Order of two Bloch levels at Γ in a body-centred tetragonal lattice with space group I4̄2d

A particle in the infinite continuum has H = −∇² + V, with

V = −0.6 C₁ − 0.8 C₂
C₁ = cos x cos z + cos x sin z + cos y cos z − cos y sin z
C₂ = sin x sin y sin 2z

The coordinates are the phases bᵢ·r of the conventional cell's reciprocal basis, so ∇² = ∂x² + ∂y² + 1.5∂z², with energies in units of ħ²b₁²/2m. Reciprocal vectors G = (h, j, l) have integer entries with h + j + l even, and |G|² = h² + j² + 1.5l².

At Bloch vector k = (0, 0, 0), sector A is even under (x, y, z) → (y, x + π, z + π/2), and odd under (−x, −y, z). Sector B is odd under (−y, −x + π, z + π/2) and (−x, y + π, −z + π/2). Bound their lowest levels, E_A and E_B, and Δ = E_B − E_A.

Bounds are rounded outwards (lower ones down, upper ones up). Percentages, and bounds on Δ for this V, come from the printed numbers.

Term by term V ≥ −(0.6×4 + 0.8×1) = −3.2, and subdividing the cell proves V ≥ v = −1.21.

Sector A has symmetrized waves of kinetic energy 2, 2.5, 2.5, …, of which 15 are needed.

function | kinetic energy t | mean square
f₁ = sin(x − y) | 2 | 1/2
f₂ = sin x sin z + sin y cos z | 2.5 | 1/2
f₃ = sin x cos z − sin y sin z | 2.5 | 1/2
f₄ = sin 2x + sin 2y | 4 | 1
f₅ = sin(2x + y) cos z + sin(x + 2y) sin z | 6.5 | 1/2
f₆ = sin(2x − y) sin z + sin(x − 2y) cos z | 6.5 | 1/2
f₇ = sin(2x − y) cos z − sin(x − 2y) sin z | 6.5 | 1/2
f₈ = sin(x + y) sin 2z | 8 | 1/4
f₉ = sin(x + y) cos 2z | 8 | 1/4
f₁₀ = sin 2x sin 2z − sin 2y sin 2z | 10 | 1/2
f₁₁ = sin 2x cos 2z − sin 2y cos 2z | 10 | 1/2
f₁₂ = sin(2x − 2y) sin 2z | 14 | 1/4
f₁₃ = sin x sin 3z − sin y cos 3z | 14.5 | 1/2
f₁₄ = sin(2x + y) cos 3z − sin(x + 2y) sin 3z | 18.5 | 1/2
f₁₅ = sin(2x − y) cos 3z + sin(x − 2y) sin 3z | 18.5 | 1/2

C₁f₁ = −(1/2) f₂ + (1/2) f₃ + (1/2) f₆ + (1/2) f₇
C₂f₁ = −(1/4) f₁₀ + (1/4) f₁₂
Vf₁ = 0.3 f₂ − 0.3 f₃ − 0.3 f₆ − 0.3 f₇ + 0.2 f₁₀ − 0.2 f₁₂
C₁f₂ = −(1/2) f₁ + (1/4) f₄ + (1/2) f₈ + (1/2) f₉ + (1/4) f₁₀ − (1/4) f₁₁
C₂f₂ = (1/4) f₂ − (1/8) f₅ + (1/8) f₇ + (1/4) f₁₃ + (1/8) f₁₄ − (1/8) f₁₅
Vf₂ = 0.3 f₁ − 0.2 f₂ − 0.15 f₄ + 0.1 f₅ − 0.1 f₇ − 0.3 f₈ − 0.3 f₉ − 0.15 f₁₀ + 0.15 f₁₁ − 0.2 f₁₃ − 0.1 f₁₄ + 0.1 f₁₅

So f₁ has energy θ = 2, and squared couplings (after normalization) w₂ = 0.3² = 0.09, w₃ = 0.3² = 0.09, w₆ = 0.3² = 0.09, w₇ = 0.3² = 0.09, w₁₀ = 0.2² = 0.04 and w₁₂ = 0.2²/2 = 0.02. Orthogonal to f₁ and f₂, H ≥ t + v ≥ 2.5 − 1.21 = 1.29. So E = 1.162 is a lower bound if the Schur complement of H − E on f₁ and f₂ is nonnegative. Each other function lowers that by at most the product of its couplings over t + v − E, which leaves 1/2 × [[a, b], [b, c]], with
a = 0.838 − 0.09/0.128 − 0.18/4.128 − 0.04/7.628 − 0.02/11.628 ≥ 0.0843
c = 1.138 − 0.045/1.628 − 0.02/4.128 − 0.09/5.628 − 0.045/7.628 − 0.04/12.128 − 0.02/16.128 ≥ 1.079
|b| = |0.3 − 0.03/4.128 + 0.03/7.628| ≤ 0.2967
As a > 0 and ac ≥ b², E_A ≥ 1.162. From above, f₁ + u f₂ has energy (2 + 0.6 u + 2.3 u²)/(1 + u²), and u = −0.62 gives E_A ≤ 1.815.

Sector B starts at t = 2, 2.5, 6, …, of which nine are needed.

function | t | mean square
g₁ = cos x cos y | 2 | 1/4
g₂ = cos x cos z − cos x sin z + cos y cos z + cos y sin z | 2.5 | 1
g₃ = cos 2z | 6 | 1/2
g₄ = cos(2x + y) cos z + cos(2x − y) sin z − cos(x + 2y) sin z + cos(x − 2y) cos z | 6.5 | 1
g₅ = cos(2x + y) sin z + cos(2x − y) cos z + cos(x + 2y) cos z − cos(x − 2y) sin z | 6.5 | 1
g₆ = cos 2x cos 2z + cos 2y cos 2z | 10 | 1/2
g₇ = sin 2x sin 2y sin 2z | 14 | 1/8
g₈ = cos(2x + y) cos 3z − cos(2x − y) sin 3z + cos(x + 2y) sin 3z + cos(x − 2y) cos 3z | 18.5 | 1
g₉ = cos(2x + y) sin 3z − cos(2x − y) cos 3z − cos(x + 2y) cos 3z − cos(x − 2y) sin 3z | 18.5 | 1

C₁g₁ = (1/2) g₂ + (1/4) g₄ + (1/4) g₅
C₂g₁ = (1/4) g₇
Vg₁ = −0.3 g₂ − 0.15 g₄ − 0.15 g₅ − 0.2 g₇
C₁g₂ = 2 g₁ + g₃ + (1/2) g₆
C₂g₂ = (1/8) g₄ − (1/8) g₅ − (1/8) g₈ − (1/8) g₉
Vg₂ = −1.2 g₁ − 0.6 g₃ − 0.1 g₄ + 0.1 g₅ − 0.3 g₆ + 0.1 g₈ + 0.1 g₉

Here θ = 2, and w₂ = 0.3²×4 = 0.36, w₄ = 0.15²×4 = 0.09, w₅ = 0.15²×4 = 0.09 and w₇ = 0.2²/2 = 0.02. Keeping g₁ and g₂, with E = 1.54 below 6 − 1.21:
a = 0.46 − 0.18/3.75 − 0.02/11.25 ≥ 0.41
c = 3.84 − 0.72/3.25 − 0.08/3.75 − 0.18/7.25 − 0.08/15.75 ≥ 3.567
b = −1.2
As a > 0 and ac ≥ b², E_B ≥ 1.54. From above, g₁ + u g₂ has energy (2 − 2.4 u + 10 u²)/(1 + 4 u²), and u = 0.33 gives E_B ≤ 1.61.

So far −0.275 ≤ Δ ≤ 0.448, which leaves the order open. Now let P project on a sector's n functions of least kinetic energy, listed above or not. Ritz's upper bound ignores the rest. Schur's lower bound keeps the couplings to them, but lowers V to −1.21 among them. Aronszajn's lowers W = V + 1.21 ≥ 0 to WP(PWP)⁻¹PW, and also bounds the second level, which Temple's inequality needs.

sector | n | Ritz (upper) | Schur | Aronszajn | Temple | (upper − best lower)/splitting | time
A | 1 | 2.00 | 1.08 | 1.20 | no bound | 546% | 5 ms
A | 3 | 1.744 | 1.692 | 1.695 | 1.293 | 33% | 11 ms
A | 8 | 1.717 | 1.701 | 1.702 | 1.541 | 10% | 12 ms
A | 19 | 1.7052 | 1.7038 | 1.7038 | 1.6792 | 0.95% | 13 ms
A | 43 | 1.703953 | 1.703934 | 1.703935 | 1.703326 | 0.012% | 23 ms
A | 103 | 1.70393589 | 1.70393578 | 1.70393578 | 1.70392966 | 7.5×10⁻⁵% | 34 ms
B | 1 | 2.00 | 0.93 | 1.15 | 0.42 | 580% | 4 ms
B | 3 | 1.588 | 1.549 | 1.551 | 1.455 | 25% | 3 ms
B | 7 | 1.5589 | 1.5571 | 1.5571 | 1.5423 | 1.2% | 3 ms
B | 16 | 1.55762 | 1.55725 | 1.55726 | 1.55310 | 0.25% | 5 ms
B | 38 | 1.55728183 | 1.55728137 | 1.55728138 | 1.55727052 | 0.00031% | 8 ms

Hence −0.14665451 ≤ Δ ≤ −0.14665395, and B is lower. The table's percentages take the splitting as 0.14665423. Among all the levels at this k (uncertified), E_A is shared by bands 3 and 4 and E_B is band 2.

First-order perturbation theory gives Δ = 0, missing the splitting. Second order gives 2 − 0.18/0.5 − 0.18/4.5 − 0.04/8 − 0.02/12 ≈ 1.59333 for A, which is provably too low, by about 75% of |Δ|. For B it gives 2 − 0.36/0.5 − 0.18/4.5 − 0.02/12 ≈ 1.23833, which is provably too low, by about 217% of |Δ|.

By Hellmann–Feynman, ⟨C⟩ is a level's slope in that term's amplitude. Every term has mean 0 in f₁ and g₁. The means in the converged states are uncertified, and the last column is proved.

term | mean in state A | in state B | Δ without the term
C₁ | 0.72 | 1.05 | [0.00500, 0.00501]
C₂ | 0.05 | 0.01 | [−0.164, −0.163]

Removing C₁ reverses the order.